Classical Heisenberg spins on the chain, with J₁, J₃ and J₄

The infinite chain has a site at every integer x, and R is the distance between two sites. Each site has a classical unit vector S in three dimensions, and H = Σ J Sᵢ·Sⱼ, counting each pair once, with couplings labelled by symmetry class.

class | R² | example | pairs per site
1 | 1 | 0 to 1 | 1
3 | 9 | 0 to 3 | 1
4 | 16 | −3 to 1 | 1

Bound the ground-state energy per site, E₀, for (J₁, J₃, J₄) = (−3, 1, 1), (4, 3, 4), (12, 4, 3) and (−4, 2, −1).

Decimal bounds are rounded outwards (lower ones down, upper ones up). The field that saturates the spins is rounded up, and gaps come from the printed bounds.

The Luttinger–Tisza method relaxes |S| = 1 on every site to ⟨|S|²⟩ = 1 on average. The energy is then a quadratic form in Fourier modes, so E₀ ≥ min λ(k), where λ is Λ = ½ Σ J e^(ik·r), summed over the separations r. Here k·r = ux.
Λ = J₁ cos u + J₃ cos 3u + J₄ cos 4u

Symmetric points of the zone give:
k₁ = 0°: J₁ + J₃ + J₄
k₂ = 180°: J₄ − J₁ − J₃

For (−3, 1, 1), in terms of each class's mean C = ⟨Sᵢ·Sⱼ⟩, the energy per site is E = −3C₁ + C₃ + C₄ ≥ −5. A squared sum of the spins a, b, c, … of a cluster is never negative, and averaging it over the cluster's symmetry images constrains these means. Brackets give the classes of its pairs. Elaborate squares can do better than simple ones, but are listed only where they match the best bound from λ.
On the straight row a at −3, b at 0, c at 1 [bc in class 1; ab in 3; ac in 4], ⟨|a − b + 2c|²⟩ = 6 − 4C₁ − 2C₃ + 4C₄, so L₁ = 3 − 2C₁ − C₃ + 2C₄ ≥ 0.
On the straight row a at −2, b at 0, c at 1, d at 2 [bc, cd in 1; ab, bd in a further class 2, with R² = 4; ac in 3; ad in 4], L₂ = ⟨|a − b + 2c − d|²⟩ = 7 − 8C₁ + 4C₃ − 2C₄ ≥ 0. So E + 65/16 = (1/4)L₁ + (5/16)L₂ + (9/8)(1 + C₄) ≥ 0.
In floating point, λ = −1, 3 at the symmetric points. Along k = q, with t = cos q, λ = 8t⁴ + 4t³ − 8t² − 6t + 1, which is least at t = 0.7071. The least found is −3.8284, at k = 45°. A grid of N steps along each reciprocal period misses at most B(2π/N)²/8, where B sums bounds on Λ's second derivatives in those phases. With B = 28, the grids N = 8, 64, 8192 (refined only where needed, in interval arithmetic) each have the least λ = −3.8284, and so prove E₀ ≥ −6.0, −3.863, −3.8285.
Coplanar spins at azimuth k·r on the site at r, with k = 45°, all at polar angle 90° (as whenever none is given), have C = (0.7071, −0.7071, −1) and E ≤ −3.8284. So −3.8285 ≤ E₀ ≤ −3.8284. Relative to the size of the upper bound, the gaps were 31% (bonds), 6.1% (squares) and 0.0026% (Luttinger–Tisza, all from the grid and rounding). The lower bound used only ⟨|S|²⟩ = 1, so it holds for every mode. The uniform mode has eigenvalue −1, so at magnetization M, E ≥ −3.8285 + 2.8285M², and a field h ≥ 5.66, which adds −hM, saturates the spins.

For (4, 3, 4), E = 4C₁ + 3C₃ + 4C₄ ≥ −11.
On the sites of L₁, L₃ = ⟨|a + b + c|²⟩ = 3 + 2C₁ + 2C₃ + 2C₄ ≥ 0.
On the sites of L₁, ⟨|a + b + 2c|²⟩ = 6 + 4C₁ + 2C₃ + 4C₄, so L₄ = 3 + 2C₁ + C₃ + 2C₄ ≥ 0. So E + 6 = L₃ + L₄ ≥ 0.
Here λ = 11, −3 at the symmetric points. Along k = q, with t = cos q, λ = 32t⁴ + 12t³ − 32t² − 5t + 4, which is least at t = −0.8281. The least found is −5.5698, at k = 145.9°. With B = 95, the grids N = 8, 64, 8192 have the least λ = −4.7071, −5.5690, −5.5698, and so prove E₀ ≥ −12.1, −5.69, −5.5699.
Coplanar spins with k = 145.9° have C = (−0.82806, 0.21303, −0.72417) and E ≤ −5.5698. So −5.5699 ≤ E₀ ≤ −5.5698. The gaps were 97% (bonds), 7.7% (squares) and 0.0018% (Luttinger–Tisza, all from the grid and rounding).

For (12, 4, 3), E = 12C₁ + 4C₃ + 3C₄ ≥ −19.
On the sites of L₁, ⟨|a + 2b + c|²⟩ = 6 + 4C₁ + 4C₃ + 2C₄, so L₅ = 3 + 2C₁ + 2C₃ + C₄ ≥ 0. So E + 14 = L₃ + L₅ + 8(1 + C₁) ≥ 0.
Here λ = 19, −13 at the symmetric points. The least found is −13, at k₂. With B = 96, the grids N = 8, 64, 8192 each have the least λ = −13, and so prove E₀ ≥ −20.5, −13.12, −13.0001.
Collinear spins with k = 180° have C = (−1, −1, 1) and E = −13. So −13.0001 ≤ E₀ ≤ −13. The gaps were 46% (bonds), 7.7% (squares) and 0.00077% (Luttinger–Tisza, all from the grid and rounding).

For (−4, 2, −1), E = −4C₁ + 2C₃ − C₄ ≥ −7. Better, E + 7/2 = (1/2)L₂ ≥ 0.
Here λ = −3, 1 at the symmetric points. Along k = q, with t = cos q, λ = −8t⁴ + 8t³ + 8t² − 10t − 1, which is least at t = 1/2. The least found is −7/2, at k = 60°.
Coplanar spins with k = 60° have C = (1/2, −1, −1/2) and E = −7/2. So E₀ = −7/2. The gaps were 100% (bonds) and 0 (squares).